The third gap of the optical superlattice −cos 2x + 2 cos 6x

An atom on the infinite line has H = −d²/dx² + V with V = −cos 2x + 2 cos 6x, of period π, in recoil units. Bound the gap between bands 3 and 4.

Bounds are rounded outwards (lower ones down, upper ones up). Percentages, and bounds on the gap for this V, come from the printed numbers.

V is even, so by Floquet theory gap n lies between the levels aₙ and bₙ that grow out of cos nx and sin nx. Here they are a₃ and b₃, of antiperiod π. Subdividing the period proves V ≥ v = −2.53, against −3 from the amplitudes alone.

a₃ is the second level among cos x, cos 3x, cos 5x, …, where
V cos x = −0.5 cos x − 0.5 cos 3x + cos 5x + cos 7x
V cos 3x = −0.5 cos x + cos 3x − 0.5 cos 5x + cos 9x
V cos 5x = cos x − 0.5 cos 3x − 0.5 cos 7x + cos 11x
Twice the mean of f(H − E)g, for f and g up to cos 5x, is the matrix

  [0.5 − E, −0.5, 1]
  [−0.5, 10 − E, −0.5]
  [1, −0.5, 25 − E]

At E = 10.007 its pivots in Gaussian elimination (exact in sign) are −9.51, 0.0193 and −0.726. As two are negative, min–max gives a₃ < 10.007. On the omitted waves H − E ≥ q² + v − E, where q ≥ 7 is the wave number. So the Schur complement is at least the matrix minus Σ uuᵀ/(q² + v − E), with u each wave's column of couplings. For the lower bound take E = 9.991:

omitted | u | denominator
cos 7x | (1, 0, −0.5) | 49 − 2.53 − 9.991 = 36.479
cos 9x | (0, 1, 0) | 81 − 2.53 − 9.991 = 68.479
cos 11x | (0, 0, 1) | 121 − 2.53 − 9.991 = 108.479

The entries that change are
(1, 1): −9.491 − 1/36.479 ≈ −9.518413
(1, 3): 1 + 0.5/36.479 ≈ 1.013707
(2, 2): 0.009 − 1/68.479 ≈ −0.005603
(3, 3): 15.009 − 0.25/36.479 − 1/108.479 ≈ 14.992928

The pivots become −9.52, 0.0207 and 0.287. As only one is negative, a₃ ≥ 9.991.

b₃ is the second level among sin x, sin 3x, sin 5x, …, where
V sin x = 0.5 sin x − 0.5 sin 3x − sin 5x + sin 7x
V sin 3x = −0.5 sin x − sin 3x − 0.5 sin 5x + sin 9x
V sin 5x = −sin x − 0.5 sin 3x − 0.5 sin 7x + sin 11x
Up to sin 5x the matrix is

  [1.5 − E, −0.5, −1]
  [−0.5, 8 − E, −0.5]
  [−1, −0.5, 25 − E]

At E = 8.028 its pivots are −6.53, 0.0103 and −0.286. As two are negative, b₃ < 8.028. For the lower bound take E = 8.013:

omitted | u | denominator
sin 7x | (1, 0, −0.5) | 49 − 2.53 − 8.013 = 38.457
sin 9x | (0, 1, 0) | 81 − 2.53 − 8.013 = 70.457
sin 11x | (0, 0, 1) | 121 − 2.53 − 8.013 = 110.457

The entries that change are
(1, 1): −6.513 − 1/38.457 ≈ −6.539003
(1, 3): −1 + 0.5/38.457 ≈ −0.986998
(2, 2): −0.013 − 1/70.457 ≈ −0.027193
(3, 3): 16.987 − 0.25/38.457 − 1/110.457 ≈ 16.971446

The pivots become −6.54, 0.0110 and 0.794. As only one is negative, b₃ ≥ 8.013.

So 1.963 ≤ a₃ − b₃ ≤ 1.994. With other numbers of waves in each sector:

waves | b₃ | a₃ | uncertainty/gap | time
2 | [8.011, 8.039] | [9.987, 10.027] | 3.4% | 3 ms
3 | [8.013, 8.028] | [9.991, 10.007] | 1.6% | 2 ms
4 | [8.013, 8.028] | [9.991, 10.006] | 1.5% | 2 ms
5 | [8.0140357, 8.0140457] | [9.991933, 9.991953] | 0.0015% | 2 ms
6 | [8.01403598, 8.01403689] | [9.99193425, 9.99193521] | 9.5×10⁻⁵% | 2 ms

The gap therefore lies in [1.97789736, 1.97789923].

Perturbatively, a₃ − b₃ is about twice the amplitude for scattering from wave number −3 to 3. Keeping only forward steps:
−3 → −1 → 1 → 3: (−0.5)×(−0.5)×(−0.5)/(8×8) ≈ −0.00195
−3 → 3: 1
Twice their sum is about 2.00, which is 1.01 times the true value.

Changing one amplitude:

amplitude of cos 6x | a₃ − b₃
−2 | [−1.99, −1.98]
0 | [−0.00389, −0.00388]
1 | [0.987, 0.988]
2 | [1.97, 1.98]
4 | [3.95, 3.96]
6 | [5.92, 5.93]

The change of sign proves that gap 3 closes for some amplitude between 0 and 1.